Free energy of a mixed-spin Heisenberg cluster of five sites

Quantum spins a, b, c, d of size 1 and e of size 3/2 have H = ΣJ S·S′ = 3 (a·e + b·e + c·e + d·e). With ħ and Boltzmann's constant 1, bound F = −T ln Z at T = 8.

Bounds are rounded outwards (lower ones down, upper ones up), and the gaps between them come from the printed numbers.

There are 3⁴ × 4 = 324 states. With X = S(S + 1) = 2 and 15/4, the means mₙ of Hⁿ over them are m₁ = 0, m₂ = ΣJ²XX′/3 = (4×9×2×(15/4))/3 = 90 and, with no triangles, m₃ = −ΣJ³XX′/6 = −(4×27×2×(15/4))/6 = −135. Exact integer traces give the next ones as 39285/2, −365715/4, 47845485/8, −814056075/16.

Adding angular momenta, 3 e·(a + b + c + d) ≥ −45/2, so H ≥ −45/2. Parallel spins give the ceiling 18.

Z/324 is the mean over the spectrum of φ(x) = exp(−(1/8)x), whose derivatives alternate in sign. A Gauss, Radau or Lobatto rule replaces the spectrum by a few weighted nodes with the same first K moments. It fixes none, one or both of those two ends as nodes, and the others are the roots of an orthogonal polynomial. By Hermite's remainder it overestimates Z if it has a node at −45/2, and otherwise underestimates it.
K = 2: Radau gives (8/53) φ(−45/2) + (45/53) φ(4) ≈ 2.5134 + 0.5150, so F ≥ −55.111.
   Radau gives (18/23) φ(−5) + (5/23) φ(18) ≈ 1.462 + 0.023, so F ≤ −49.409.
K = 3: Lobatto gives (232/2727) φ(−45/2) + 0.7718 φ(−6/7) + (85/594) φ(18) ≈ 1.417 + 0.859 + 0.015, so F ≥ −52.878.
   Gauss, from the roots of 2x² + 3x − 180, gives 0.4606 φ((−3 − 3√161)/4) + 0.5394 φ((−3 + 3√161)/4) ≈ 1.6621 + 0.1803, so F ≤ −51.134.
K = 4: Radau, from the roots of 34x² − 201x − 2052, gives (112/2187) φ(−45/2) + 0.57378 φ(−5.3562) + 0.37501 φ(11.268) ≈ 0.85275 + 1.12077 + 0.09169, so F ≥ −52.048.
   Radau, from the roots of 58x² + 591x − 2700, gives 0.281549 φ(−13.610) + 0.624175 φ(3.4204) + (28/297) φ(18) ≈ 1.543 + 0.407 + 0.010, so F ≤ −51.629.
K = 5: Lobatto, from the roots of 22x² + 47x − 1176, gives 0.03664 φ(−45/2) + 0.4118 φ(−8.457) + 0.4813 φ(6.321) + 0.07028 φ(18) ≈ 0.6101 + 1.1852 + 0.2184 + 0.0074, so F ≥ −51.876.
   Gauss, from the roots of 56x³ + 246x² − 11853x − 14580, gives 0.165575 φ(−16.3587) + 0.576000 φ(−1.20811) + 0.25842 φ(13.174) ≈ 1.27955 + 0.66990 + 0.04979, so F ≤ −51.788.
K = 6: Radau, from the roots of x³ − 6.14005x² − 149.393x + 375.335, gives 0.02901 φ(−45/2) + 0.291117 φ(−10.8385) + 0.5004 φ(2.371) + 0.1795 φ(14.61) ≈ 0.4831 + 1.1284 + 0.3721 + 0.0289, so F ≥ −51.841.
   Radau, from the roots of x³ + 14.919x² − 104.40x − 750.37, gives 0.10152 φ(−18.378) + 0.4672 φ(−4.890) + 0.37439 φ(8.3493) + 0.05691 φ(18) ≈ 1.0098 + 0.8609 + 0.1318 + 0.0060, so F ≤ −51.825.

Twenty traces took 0.02 s. Gaps are relative to −T ln 324 − F, which is 5.59 at the last row's midpoint.
K | F ≥ | F ≤ | gap
6 | −51.841 | −51.825 | 0.29%
7 | −51.8348 | −51.8323 | 0.045%
8 | −51.83410 | −51.83378 | 0.0057%
9 | −51.833953 | −51.833914 | 0.00070%
10 | −51.8339409 | −51.8339368 | 7.3×10⁻⁵%
For the lower bound at K = 6, the bond-by-bond floor −30 gives −51.858.

Lieb's coherent-state bounds put Z/324 between those of classical spins of lengths S and S + 1. On this tree they are products of sinh(u)/u over bonds, where u is |J|/T times the two lengths. The shorter spins have u = 9/16 (×4) and the longer ones 15/8 (×4), so −63.19 ≤ F ≤ −47.91.

The susceptibility has χT = tr M²e^(−H/T)/Z, with M = ΣSᶻ. The same rules bound that trace, on the spectrum weighted by M², and it is divided by the opposite bound on Z. The mean of M² over all states is ΣX/3 = 47/12, that of M²H is (2/9)ΣJXX′ = 20, and higher powers of H give 885/2, 14625/4, 810045/8, 12180645/16. With K = 12:
T | F ≥ | F ≤ | χT ≥ | χT ≤
32 | −186.406 | −186.405 | 3.341 | 3.342
16 | −95.343 | −95.342 | 2.880 | 2.881
8 | −51.834 | −51.833 | 2.326 | 2.327
4 | −33.150 | −33.149 | 2.176 | 2.177
2 | −26.537 | −26.533 | 2.589 | 2.598